Consistent marginals for the spin-½ Heisenberg orthogonal-dimer chain

Each cell n ∈ ℤ has spins aₙ, bₙ, cₙ and dₙ of length ½ (ħ = 1), and

H = Σₙ [−aₙ·bₙ − aₙ·cₙ − bₙ·dₙ − cₙ·dₙ + 0.25 (bₙ·cₙ + dₙ·aₙ₊₁)].

Bound the ground-state energy per cell, e, by requiring a cluster's density matrix to look translation invariant.

Gaps and percentages come from the printed, rounded numbers.

On the consecutive sites a₁, b₁, c₁, d₁, a₂, b₂, c₂, d₂ (written a₁…d₂), sharing each term equally among its copies gives

K = −(1/2) (a₁·b₁ + a₂·b₂ + a₁·c₁ + a₂·c₂ + b₁·d₁ + b₂·d₂ + c₁·d₁ + c₂·d₂) + (1/8) (b₁·c₁ + b₂·c₂) + (1/4) d₁·a₂,

whose translates add up to H. The lowest sectors of K begin at −1.042204 for total spin 0 (14 multiplets), −1.031 for 1 (28) and −1.005 for 2 (20). So e ≥ −1.04221 (bounds are verified and rounded outwards). Averaged over translations, the true state has the same reduced density matrix (marginal) on a₁…d₁ and a₂…d₂, and minimizing ⟨K⟩ under that condition raises the bound to −1.03815. To see what matters, each row below requires one more operator to have the same mean on all its copies in the cluster. Each was picked for its gain and simplicity, from up to 13 tried at that step. Any last rows that gained almost nothing are left out.

operator | copies' means in the previous optimal density matrix | e ≥ | part of the full gain so far
aₙ·bₙ | 0.250, 0.245 | −1.04026 | 48%
cₙ·dₙ | 0.246, 0.250 | −1.03867 | 87%

The multipliers of these conditions add terms that cancel between translates. Rounded, they give the certificate

K′ = 0.1 a₁·b₁ − 1.1 a₂·b₂ − 0.5 a₁·c₁ − 0.5 a₂·c₂ − 0.5 b₁·d₁ − 0.5 b₂·d₂ − 1.1 c₁·d₁ + 0.1 c₂·d₂ + 0.125 b₁·c₁ + 0.125 b₂·c₂ + 0.25 d₁·a₂.

The lowest sectors of K′ begin at −1.03874 for total spin 0, −1.027 for 1 and −1.001 for 2. So e ≥ −1.03874. The last row's −1.03867 uses the multipliers before rounding, and the full −1.03815 uses all the conditions, in separate certificates.

Matrix-product states of bond dimension χ give e ≤ −1.011 (χ = 2), −1.0186 (χ = 4), −1.0205 (χ = 8), −1.0211 (χ = 16) and −1.0212 (χ = 32). The best product state found has −1.0000, so the correlation energy is about 0.0212. The table's three lower bounds impose no condition, equal means for the terms of H, and equal marginals. The gap from the third to −1.0212 is given relative to the correlation energy.

best cluster tried of each length | states | no condition | terms of H | marginals | gap | time
a₁…a₂ | 32 | −1.043 | −1.043 | −1.043 | 103% | 0.04 s
d₁…a₃ | 64 | −1.03815 | −1.03815 | −1.03815 | 80% | 0.02 s
a₁…c₂ | 128 | −1.040 | −1.03815 | −1.03815 | 80% | 0.07 s
a₁…d₂ | 256 | −1.04221 | −1.03815 | −1.03815 | 80% | 0.1 s
b₁…b₃ | 512 | −1.034 | −1.033 | −1.033 | 56% | 0.1 s
b₁…c₃ | 1024 | −1.0288 | −1.0286 | −1.0286 | 35% | 0.2 s
a₁…c₃ | 2048 | −1.0279 | −1.0266 | −1.0265 | 25% | 2 s
a₁…d₃ | 4096 | −1.0278 | −1.0252 | −1.0248 | 17% | 6 s

Hence −1.0248 ≤ e ≤ −1.0212. The lower bound comes from the marginals on a₁…d₃, by a separate certificate that is not printed. On a₁…d₃, operators outside H close 10% of the gap left at −1.0252.

uncertified mean | optimum on 8 spins | on 12 | trial state
aₙ·bₙ | 0.248 | 0.248 | 0.248
aₙ·cₙ | 0.248 | 0.248 | 0.248
bₙ·dₙ | 0.248 | 0.248 | 0.248
cₙ·dₙ | 0.248 | 0.248 | 0.248
bₙ·cₙ | 0.250 | 0.250 | 0.250
dₙ·aₙ₊₁ | −0.428 | −0.383 | −0.371

The optimum has entropy under 0.01 bits on a₁…d₂ but 2.37 on a₁…d₁, a drop that no translation-invariant state can have. On a₁…d₃ the drop is 0.36 bits.

With coefficient g on O = bₙ·cₙ + dₙ·aₙ₊₁, equal marginals within a₁…c₃ and freshly optimized trial states with χ ≤ 16 give:

g | e ≥ | e ≤ | product state | gap | ⟨O⟩ at the optimum | in the trial state
0.125 | −1.0112 | −1.0082 | −1.0000 | 37% | −0.106 | −0.085
0.25 | −1.0265 | −1.0211 | −1.0000 | 26% | −0.138 | −0.121
0.375 | −1.0456 | −1.0382 | −1.0000 | 19% | −0.167 | −0.153
0.5 | −1.0681 | −1.0593 | −1.0000 | 15% | −0.193 | −0.183
0.75 | −1.125001 | −1.124999 | −1.000000 | 0.0016% | −1.500 | −1.500